Conserved strings in an Ising model with transverse fields on some sites on a graph of five sites and six bonds

Each site has a spin ½ with Pauli matrices X, Y, Z, and a string is a product of these. Find the lowest eigenvalue E₀, and the next, of
  (a) H = −3Z₁Z₂ + Z₁Z₃ − 3Z₂Z₃ − 3Z₂Z₄ + Z₃Z₄ + Z₃Z₅ − X₅
  (b) H = 2Z₁Z₂ + 3Z₁Z₃ + 4Z₂Z₃ + 2Z₂Z₄ + 3Z₃Z₄ + 2Z₃Z₅ − 2X₃
  (c) H = 3Z₁Z₂ + 4Z₁Z₃ + Z₂Z₃ + 3Z₂Z₄ + 4Z₃Z₄ + Z₃Z₅ − X₃
  (d) H = 2Z₁Z₂ + 4Z₁Z₃ + 2Z₂Z₃ + 3Z₂Z₄ + 4Z₃Z₄ + 3Z₃Z₅ − 2X₄

Lower bounds are rounded down. Percentages come from the rounded numbers as printed.

(a) A sum Σ aP of mutually anticommuting strings squares to Σ a², so it is at least −√(Σ a²). Splitting the terms into such groups,
  −X₅ + Z₃Z₅ ≥ −√(1 + 1) = −√2
  −3Z₁Z₂ + Z₁Z₃ − 3Z₂Z₃ − 3Z₂Z₄ + Z₃Z₄ ≥ −11 (term by term)
and E₀ ≥ −11 − √2 ≥ −12.4143.

The independent strings q₁ = Z₁Z₂, q₂ = Z₁Z₃ and q₃ = Z₂Z₄ commute with each other and with every term, so each can be set to ±1. Since Z₁Z₂ = q₁, Z₁Z₃ = q₂, Z₂Z₃ = q₁q₂, Z₂Z₄ = q₃, Z₃Z₄ = q₁q₂q₃,
  H = −3q₁ + q₂ − 3q₁q₂ − 3q₃ + q₁q₂q₃ + Z₃Z₅ − X₅.
Here Z₃Z₅ and X₅ anticommute. In a sector their sum is traceless, and gives a square root with either sign.

Each row is a sector. Its lowest level is the constant, if any, minus the length of each vector of coefficients.
q₁ q₂ q₃ | constant | coefficients of Z₃Z₅, X₅ | lowest level
+ + + | −7 | (1, −1) | −7 − √2 ≈ −8.414
+ + − | −3 | (1, −1) | −3 − √2 ≈ −4.414
+ − + | −5 | (1, −1) | −5 − √2 ≈ −6.414
+ − − | 3 | (1, −1) | 3 − √2 ≈ 1.586
− + + | 3 | (1, −1) | 3 − √2 ≈ 1.586
− + − | 11 | (1, −1) | 11 − √2 ≈ 9.586
− − + | −3 | (1, −1) | −3 − √2 ≈ −4.414
− − − | 1 | (1, −1) | 1 − √2 ≈ −0.414

Each choice of the q's and of the roots' signs holds two states. So E₀ = −7 − √2 ≈ −8.4142, with two states. The next level is −5 − √2, and the gap is 2. The first bound was 48% too low.

(b) Grouping the terms,
  −2X₃ + 4Z₂Z₃ ≥ −√(4 + 16) = −2√5
  2Z₁Z₂ + 3Z₁Z₃ + 2Z₂Z₄ + 3Z₃Z₄ + 2Z₃Z₅ ≥ −12 (term by term)
and E₀ ≥ −12 − 2√5 ≥ −16.4722.

The independent strings q₁ = Z₁Z₂, q₂ = Z₁Z₄ and q₃ = Z₁Z₅ commute with each other and with every term, so each can be set to ±1. Since Z₂Z₃ = q₁·Z₁Z₃, Z₃Z₄ = q₂·Z₁Z₃, Z₃Z₅ = q₃·Z₁Z₃, Z₁Z₂ = q₁, Z₂Z₄ = q₁q₂,
  H = 2q₁ + 2q₁q₂ + (3 + 4q₁ + 3q₂ + 2q₃)Z₁Z₃ − 2X₃.
Here Z₁Z₃ and X₃ anticommute. In a sector their sum is traceless, and gives a square root with either sign.

q₁ q₂ q₃ | constant | coefficients of Z₁Z₃, X₃ | lowest level
+ + + | 4 | (12, −2) | 4 − 2√37 ≈ −8.166
+ + − | 4 | (8, −2) | 4 − 2√17 ≈ −4.246
+ − + | 0 | (6, −2) | −2√10 ≈ −6.325
+ − − | 0 | (2, −2) | −2√2 ≈ −2.828
− + + | −4 | (4, −2) | −4 − 2√5 ≈ −8.472
− + − | −4 | (0, −2) | −6
− − + | 0 | (−2, −2) | −2√2 ≈ −2.828
− − − | 0 | (−6, −2) | −2√10 ≈ −6.325

Each choice of the q's and of the roots' signs holds two states. So E₀ = −4 − 2√5 ≈ −8.4721, with two states. The next level is 4 − 2√37, and the gap is 8 + 2√5 − 2√37 ≈ 0.3066. The first bound was 94% too low.

(c) Grouping the terms,
  −X₃ + 4Z₁Z₃ ≥ −√(1 + 16) = −√17
  3Z₁Z₂ + Z₂Z₃ + 3Z₂Z₄ + 4Z₃Z₄ + Z₃Z₅ ≥ −12 (term by term)
and E₀ ≥ −12 − √17 ≥ −16.1232.

As before,
  H = 3q₁ + 3q₁q₂ + (4 + q₁ + 4q₂ + q₃)Z₁Z₃ − X₃.

q₁ q₂ q₃ | constant | coefficients of Z₁Z₃, X₃ | lowest level
+ + + | 6 | (10, −1) | 6 − √101 ≈ −4.050
+ + − | 6 | (8, −1) | 6 − √65 ≈ −2.062
+ − + | 0 | (2, −1) | −√5 ≈ −2.236
+ − − | 0 | (0, −1) | −1
− + + | −6 | (8, −1) | −6 − √65 ≈ −14.062
− + − | −6 | (6, −1) | −6 − √37 ≈ −12.083
− − + | 0 | (0, −1) | −1
− − − | 0 | (−2, −1) | −√5 ≈ −2.236

Each choice of the q's and of the roots' signs holds two states. So E₀ = −6 − √65 ≈ −14.0623, with two states. The next level is −6 − √37, and the gap is −√37 + √65 ≈ 1.9795. The first bound was 15% too low.

(d) Grouping the terms,
  −2X₄ + 4Z₃Z₄ ≥ −√(4 + 16) = −2√5
  2Z₁Z₂ + 4Z₁Z₃ + 2Z₂Z₃ + 3Z₂Z₄ + 3Z₃Z₅ ≥ −14 (term by term)
and E₀ ≥ −14 − 2√5 ≥ −18.4722.

The independent strings q₁ = Z₁Z₂, q₂ = Z₁Z₃ and q₃ = Z₃Z₅ commute with each other and with every term, so each can be set to ±1. Since Z₃Z₄ = q₁q₂·Z₂Z₄, Z₁Z₂ = q₁, Z₁Z₃ = q₂, Z₂Z₃ = q₁q₂, Z₃Z₅ = q₃,
  H = 2q₁ + 4q₂ + 2q₁q₂ + 3q₃ + (3 + 4q₁q₂)Z₂Z₄ − 2X₄.
Here Z₂Z₄ and X₄ anticommute. In a sector their sum is traceless, and gives a square root with either sign.

q₁ q₂ q₃ | constant | coefficients of Z₂Z₄, X₄ | lowest level
+ + + | 11 | (7, −2) | 11 − √53 ≈ 3.720
+ + − | 5 | (7, −2) | 5 − √53 ≈ −2.280
+ − + | −1 | (−1, −2) | −1 − √5 ≈ −3.236
+ − − | −7 | (−1, −2) | −7 − √5 ≈ −9.236
− + + | 3 | (−1, −2) | 3 − √5 ≈ 0.764
− + − | −3 | (−1, −2) | −3 − √5 ≈ −5.236
− − + | −1 | (7, −2) | −1 − √53 ≈ −8.280
− − − | −7 | (7, −2) | −7 − √53 ≈ −14.280

Each choice of the q's and of the roots' signs holds two states. So E₀ = −7 − √53 ≈ −14.2801, with two states. The next level is −7 − √5, and the gap is −√5 + √53 ≈ 5.0440. The first bound was 29% too low.